Sums of squares for the cluster chain in a field

Each site n ∈ ℤ has a spin ½, with Pauli matrices Xₙ, Yₙ, Zₙ, and

H = Σₙ [−XₙZₙ₊₁Xₙ₊₂ − Zₙ].

Bound the ground-state energy per site, e, by writing H as a constant plus squares.

Bounds are rounded outwards (lower ones down, upper ones up). Gaps come from the printed numbers, unless stated otherwise.

Term by term, e ≥ −2. Anticommuting terms do better: (−X₁Z₂X₃ − Z₁)² = 2, so e ≥ −√2 ≥ −1.415.

A square A†A has a nonnegative mean, and a Pauli string's lies in [−1, 1]. Write ≃ for equality once summed over translates.
A = 12 − 5Z₁ − 5Z₃ − 8X₁Z₂X₃ has A†A = 258 − 120Z₁ − 120Z₃ + 50Z₁Z₃ − 192X₁Z₂X₃ ≃ 258 − 240Z₁ + 50Z₁Z₃ − 192X₁Z₂X₃.
B = 9 − 4Z₃ − 4Z₁Z₃ − 6X₃Z₄X₅ has B†B = 149 + 32Z₁ − 72Z₃ − 72Z₁Z₃ − 108X₃Z₄X₅ ≃ 149 − 40Z₁ − 72Z₁Z₃ − 108X₁Z₂X₃.
The summand of H is then ≃ 0.00373 A†A + 0.0026 B†B − 1.34974 − 0.0008 Z₁ + 0.0007 Z₁Z₃ − 0.00304 X₁Z₂X₃, so e ≥ −1.34974 − 0.0008 − 0.0007 − 0.00304 = −1.35428.

Matrix-product states of bond dimension χ give e ≤ −1.259 (χ = 2), −1.271 (χ = 4), −1.272 (χ = 8) and −1.273 (χ = 16 to 32). From its unrounded means, the best has ⟨A†A⟩ = 10 and ⟨B†B⟩ = 15.9. With their weights these contribute 0.037 + 0.041 = 0.078 to its excess of about 0.081 over −1.35428, and the leftover strings the rest. The best product state found has −1.125, which puts the correlation energy at about 0.148. Gaps to −1.273 below are fractions of that.

A semidefinite program finds the best squares built from all strings, of limited length, in a window of sites, with leftover terms of H bounded by their size:

most factors | most sites spanned | window | strings | e ≥ | gap | time
1 | 1 | 4 | 13 | −2 | 491% | 0.02 s
1 | 1 | 12 | 37 | −2 | 491% | 0.02 s
2 | 2 | 4 | 40 | −1.415 | 96% | 0.03 s
2 | 2 | 10 | 112 | −1.309 | 24% | 0.08 s
2 | 3 | 6 | 100 | −1.334 | 41% | 0.06 s
3 | 3 | 4 | 112 | −1.415 | 96% | 0.05 s
3 | 3 | 6 | 208 | −1.334 | 41% | 0.2 s
2 | 3 | 10 | 184 | −1.305 | 22% | 0.2 s
3 | 3 | 8 | 304 | −1.307 | 23% | 0.5 s
3 | 3 | 12 | 496 | −1.290 | 11% | 5 s
3 | 4 | 6 | 397 | −1.334 | 41% | 0.8 s
4 | 4 | 6 | 640 | −1.334 | 41% | 3 s

So −1.290 ≤ e ≤ −1.273. The lower bound comes from the row (3, 3, 12), by a separate certificate that is not printed. The row (2, 3, 10) falls from −1.305 to −1.313 when the squares may not use XₙXₙ₊₁ anywhere, −1.313 without XₙYₙ₊₁, −1.313 without YₙXₙ₊₁, −1.308 without Xₙ, −1.307 without YₙXₙ₊₂, −1.307 without XₙYₙ₊₂ and −1.307 without ZₙZₙ₊₁. Dropping ZₙXₙ₊₁ alone widens its unrounded gap by under 2%. Other strings, which it uses no more than these, were not tested.

uncertified mean | best row's optimum | trial state
XₙZₙ₊₁Xₙ₊₂ | 0.647 | 0.637
Zₙ | 0.643 | 0.637
ZₙZₙ₊₂ | 0.566 | 0.540